Boundary terms in a cluster bound for the Hubbard model on a two-dimensional net with triangles, pentagons and three sites per cell at n = 1

Spin-½ electrons move on an infinite two-dimensional lattice with sites A, B and C in each cell. Each cell's bonds, with the far end's cell offset in brackets, are of five types:
  α: A–B, A–B(1,0)
  β: A–C, A–C(1,0)
  γ: B–C
  δ: C–C(1,0)
  ζ: C–A(0,1)
Coordination numbers are 5 for A, 3 for B, and 6 for C.

  H = −Σ_bonds t T_ij + Σ_sites U d_i,

with T_ij = Σ_σ (c†_iσ c_jσ + h.c.), n_i = n_i↑ + n_i↓ and d_i = n_i↑ n_i↓. Here t = 1 and U = 3. There is n = 1 electron per site, and e is the ground-state energy per site.

Take the cluster A00 B00 C00 A01 B10 C10, with sites numbered 1 to 6 in that order. Sites are named by position, so B10 is site B of cell (1,0). Which equalities between the means of equivalent operators raise its lower bound on e most, starting from equal weights?

Bounds are rounded outwards (lower ones down, upper ones up). Gaps and percentages come from the printed numbers.

Averaging a ground state over the lattice's symmetries keeps its energy and gives equivalent terms equal means. So if a cluster operator h has the same total coefficient, for each type of term, as one cell of H − μ Σ n_i, then 3e − 3μ = ⟨h⟩, which is at least the lowest level λ of h over all sectors of particle number and Sᶻ. Each bound has its own best μ, and a cluster's means refer to a mixture of the lowest states of h with the right density. The cluster has the bonds α 12 15, β 13 16, γ 23 56, δ 36, ζ 34. Equal weights give
  h = −(T_12 + T_13 + T_15 + T_16 + T_34 + T_36) − 0.5(T_23 + T_56) + 1.5(d_1 + d_2 + d_3 + d_4 + d_5 + d_6) − μ[0.5(n_1 + n_2 + n_3 + n_4 + n_5 + n_6)],
and e ≥ −1.6654 at μ ≈ 1.44. The largest sector has 400 states. Some of the means that should agree are (uncertified)
  d_2 0.365, d_5 0.122;
  d_3 0.176, d_6 0.123;
  T_12 1.420, T_15 0.825;
  T_13 0.653, T_16 0.686;
  T_23 0.400, T_56 1.238;
  n_1 0.926, n_4 1.035;
  n_2 1.286, n_5 0.926;
  n_3 0.948, n_6 0.880.

Upper bounds come from trial states. Uncorrelated sites, filled at random so as to minimize just the on-site terms, have energy 0. A Hartree–Fock state in a tripled cell (local spins up to 0.31, hardly any net spin) gives e ≤ −1.0000. Separate strips holding 6/7 of the bonds, in matrix-product states of bond dimension 50, give e ≤ −0.9399. A gap is the distance from a lower bound to −1.0000, relative to the energy 1.0000 gained over the uncorrelated sites.

If operators F and G are equivalent in the lattice, a multiple of F − G may be added to h, and the best one forces ⟨F⟩ = ⟨G⟩. We write X_ij = Σ_σ (c†_iσ c_jσ + h.c.) n_i,−σ and Y_ij = Σ_σ (c†_iσ c_jσ + h.c.)(n_i,−σ − n_j,−σ)². For the five types of operator whose means disagree most, among simple ones on up to three orbitals, imposing just the most violated relation gives
  n_2 T_56 − n_5 T_23, with mean 1.196: e ≥ −1.6269;
  n_1 T_56 − n_1 T_23, with mean 0.862: e ≥ −1.6320;
  T_56 − T_23, with mean 0.838: e ≥ −1.6288;
  n_3 T_56 − n_6 T_23, with mean 0.763: e ≥ −1.6339;
  n_3 T_12 − n_6 T_15, with mean 0.742: e ≥ −1.6461.
Each step below makes such trials and keeps the best, reoptimizing all coefficients. An arrow is a translation, and ~ another symmetry.
step | F | G | their sites | ⟨F⟩, ⟨G⟩ before | both after | lower bound | its rise as a share of the starting gap
1 | n_2 T_56 | n_5 T_23 | B00 B10 C10 ~ B10 B00 C00 | 1.536, 0.340 | 0.514 | −1.6269 | 5.8%
2 | n_4 | n_1 | A01 → A00 | 1.118, 0.902 | 0.978 | −1.6170 | 1.5%
3 | n_2 T_16 | n_5 T_13 | B00 A00 C10 ~ B10 A00 C00 | 0.888, 0.715 | 0.795 | −1.6151 | 0.3%
4 | n_1 T_35 | n_1 T_26 | A00 C00 B10 ~ A00 B00 C10 | −0.583, −0.728 | −0.638 | −1.6137 | 0.2%
5 | d_3 T_12 | d_6 T_15 | C00 A00 B00 ~ C10 A00 B10 | 0.189, 0.085 | 0.143 | −1.6078 | 0.9%
6 | n_6 T_15 | n_3 T_12 | C10 A00 B10 ~ C00 A00 B00 | 1.188, 0.948 | 1.039 | −1.6020 | 0.9%
7 | n_5 T_12 | n_2 T_15 | B10 A00 B00 ~ B00 A00 B10 | 1.347, 1.192 | 1.283 | −1.5988 | 0.5%
8 | X_62 | X_35 | C10 B00 ~ C00 B10 | −0.121, −0.206 | −0.193 | −1.5961 | 0.4%
9 | d_1 | d_4 | A00 → A01 | 0.195, 0.135 | 0.177 | −1.5864 | 1.5%
10 | Y_56 | Y_23 | B10 C10 → B00 C00 | 0.346, 0.276 | 0.292 | −1.5845 | 0.3%
11 | T_12 | T_15 | A00 B00 ~ A00 B10 | 1.153, 1.110 | 1.127 | −1.5838 | 0.1%
12 | n_2 T_35 | n_5 T_26 | B00 C00 B10 ~ B10 B00 C10 | −0.514, −0.576 | −0.538 | −1.5826 | 0.2%
13 | n_5 T_16 | n_2 T_13 | B10 A00 C10 ~ B00 A00 C00 | 0.606, 0.543 | 0.565 | −1.5816 | 0.2%
14 | d_3 T_15 | d_6 T_12 | C00 A00 B10 ~ C10 A00 B00 | 0.249, 0.216 | 0.238 | −1.5806 | 0.2%
15 | n_6 T_12 | n_3 T_15 | C10 A00 B00 ~ C00 A00 B10 | 1.194, 1.159 | 1.169 | −1.5796 | 0.2%

At step 9 the largest mismatch, 0.066 between Y_56 and Y_23, would have gained 0.0017, against 0.0097 for the one kept. Steps 1, 3, 4, 5, 6, 7, 8, 10, 12, 13, 14 and 15 bring in operators that h did not contain. Rounded to three decimals, the final certificate, at μ = 1.902, adds to h
  0.125(n_2 T_56 − n_5 T_23) + 0.69(n_4 − n_1) + 0.071(n_2 T_16 − n_5 T_13) + 0.085(n_1 T_35 − n_1 T_26) + 0.512(d_3 T_12 − d_6 T_15) + 0.235(n_6 T_15 − n_3 T_12) − 0.011(n_5 T_12 − n_2 T_15) + 0.055(X_62 − X_35) + 0.953(d_1 − d_4) + 0.13(Y_56 − Y_23) + 0.007(T_12 − T_15) + 0.104(n_2 T_35 − n_5 T_26) + 0.108(n_5 T_16 − n_2 T_13) + 0.401(d_3 T_15 − d_6 T_12) + 0.181(n_6 T_12 − n_3 T_15).
With 0, 1, 2, … electrons the lowest levels are about 0.00, −3.90, −7.41, −8.86, −9.87, −10.445, −10.445, −10.444, −10.19, −8.96, −7.49, −5.14, −2.41. The proved minimum gives e ≥ [−10.4448 + 1.902 × 3]/3 = −1.5796.

Optimizing the weights of H's terms imposes 9 relations and gives −1.5908. Whole families, with S_i the spin at i, P_ij = c†_i↑ c†_i↓ c_j↓ c_j↑ + h.c., S_ij = ½ c†_i σ c_j + h.c. (σ being the Pauli matrices) and R_kij = c†_k↑ c†_k↓ (c_i↓ c_j↑ + c_j↓ c_i↑) + h.c., add to that:
family | more relations | lower bound | share of that gap closed
+ n_k T_ij | 14 | −1.5794 | 1.9%
+ R_kij | 14 | −1.5794 | 1.9%
+ S_k·S_ij | 14 | −1.5802 | 1.8%
+ T_ij | 1 | −1.5817 | 1.5%
+ d_k T_ij | 14 | −1.5820 | 1.5%
+ n_k n_i n_j | 4 | −1.5834 | 1.3%
+ Y_ij | 4 | −1.5835 | 1.2%
+ n_i n_j | 4 | −1.5838 | 1.2%
+ n_i d_j | 10 | −1.5854 | 0.9%
+ X_ij | 10 | −1.5856 | 0.9%
+ n_k S_i·S_j | 14 | −1.5865 | 0.7%
+ d_k S_i·S_j | 14 | −1.5882 | 0.4%
+ d_i d_j | 4 | −1.5889 | 0.3%
+ P_ij | 4 | −1.5900 | 0.1%
+ S_i·S_j | 4 | −1.5904 | 0.1%
+ the families on up to two orbitals together | 41 | −1.5759 | 2.5%
+ the families on up to three orbitals together | 129 | −1.5745 | 2.8%
The first eight families' largest mismatches at the optimized weights are n_2 T_35 −0.437 against n_5 T_26 −0.679; R_325 −0.054 against R_625 −0.147; S_2·S_16 0.208 against S_5·S_13 0.122; T_35 −0.428 against T_26 −0.674; d_1 T_35 −0.159 against d_1 T_26 −0.202; n_2 n_3 n_5 1.013 against n_2 n_5 n_6 0.915; Y_35 −0.226 against Y_26 −0.385; n_3 n_5 1.009 against n_2 n_6 0.949.
The last row took 8 s from a warm start, and the 15 chosen relations reach 94% of its gain over their starting point.

The gap 0.5745 of the best bound splits among the terms of H by the difference of their uncertified means:
term | coefficient per site | mean in the bound | in the best trial state | part of the gap
d_i on A | 1 | 0.1804 | 0.2391 | 0.0587
d_i on B | 1 | 0.1925 | 0.1627 | −0.0298
d_i on C | 1 | 0.1846 | 0.2304 | 0.0458
T_ij on α bonds | −2/3 | 1.1431 | 0.7098 | 0.2889
T_ij on β bonds | −2/3 | 0.6434 | 0.6452 | −0.0012
T_ij on γ bonds | −1/3 | 0.5164 | 0.6500 | −0.0445
T_ij on δ bonds | −1/3 | 0.9138 | 0.6793 | 0.0782
T_ij on ζ bonds | −1/3 | 1.3928 | 0.8576 | 0.1784

Result: −1.5745 ≤ e ≤ −1.0000, a gap of 57%. The lower bound comes from adding the families on up to three orbitals together, by a separate certificate that is not shown.